Saturation field of competing exchange on the line graph of the CdSO₄ net, J = (1, −2, 1)

Spins 1/2 sit on the infinite line graph of the CdSO₄ net (a site on each of its bonds, with two sites joined if those bonds meet). Its 3D cell has four sites (A1, A2, B1, B2), and B1(−1,0,0) is B1 shifted by (−1,0,0) cells. Each cell's twelve bonds form three symmetry classes:
class 1, J₁ = 1: A1–B1, A1–B1(−1,0,0), A1–B2(0,0,−1), A1–B2(−1,0,−1), A2–B1, A2–B1(0,1,0), A2–B2, A2–B2(0,1,0) (making a connected net)
class 2, J₂ = −2: A1–A1(1,0,0), A2–A2(0,1,0) (making chains)
class 3, J₃ = 1: B1–B2, B1–B2(0,0,−1) (making chains)
H = Σ J Sᵢ·Sⱼ − h Σ Sᶻᵢ counts each bond once, with ħ = 1. Bound h*, the least h at which the fully polarized state is a ground state.

Bounds are rounded outwards (lower ones down, upper ones up), and a tiny safety margin can shift even round values. Gaps come from the printed bounds.

Let p₁, p₂, p₃ average the singlet projector Π = 1/4 − S·S by class, and n average ν = 1/2 − Sᶻ. A cell's energy exceeds the polarized state's by −8p₁ + 4p₂ − 2p₃ + 4hn. Since 0 ≤ Πᵢⱼ ≤ νᵢ + νⱼ, and the antiferromagnetic couplings sum to 4 at A1 and 6 at B1, h* ≤ 6.

Give a magnon, or one flipped spin, the amplitudes u = 0, 0, 1, −1 on A1, A2, B1, B2, changing sign with each step along the second axis. A bond's Π is then (Δu)²/2, and by class Σ(Δu)² is 8 × 1² = 8, 0 and 2 × 2² = 8. So h* ≥ (8 + 8)/(2 × 2) = 4.

A search for compact bound states of two, three or four magnons found none that beats one magnon.

Spread the coefficients of −8p₁ + 4p₂ − 2p₃ + 4hn over a cluster to make an operator W, perhaps with added terms whose weights cancel over equivalent places. If W ≥ 0, then summing its symmetry copies shows that no state lies below the polarized one, so h* ≤ h. Here is one of 12 clusters tried with tuned weights, the best trade-off of bound and simplicity in its size range:
I, a class-2 bond with four of its eight neighbours: A1, A1(1,0,0), B1(1,0,0), B1(−1,0,0), B2(1,0,−1), B2(−1,0,−1)
The table has the best h at which a search by Newton's method certified each, to 0.001, with the number of free weights in brackets.
cluster | sites | equal weights | tuned weights | added pair terms | added three-site terms | gap relative to 4.000 | seconds
I | 6 | 4.001 | none free | none free | none free | 0.025% | 0.3

At h = 4.01, number the sites of I from 1 to 6 and share out these weights evenly:
Π, class 1, total −8: −8 over 1–4, 1–6, 2–3, 2–5
Π, class 2, total 4: 4 over 1–2
Π, class 3, total −2: −2 over 3–5, 4–6
ν, A sites, total 8.02: 8.02 over 1, 2
ν, B sites, total 8.02: 8.02 over 3, 4, 5, 6
With 1 to 6 flipped spins, W's lowest levels are 0.0050, 0.010, 1.6, 3.2, 9.5, 16. Interval Cholesky factorization proves W ≥ 0.0049 outside the polarized state, where it vanishes, so h* ≤ 4.01. The table's 4.001 comes from a separate certificate at that h, with equal weights.

The best upper bound is the table's entry for I with equal weights, whose certificate isn't printed. So 4.000 ≤ h* ≤ 4.001. The two sides are only 0.001 apart.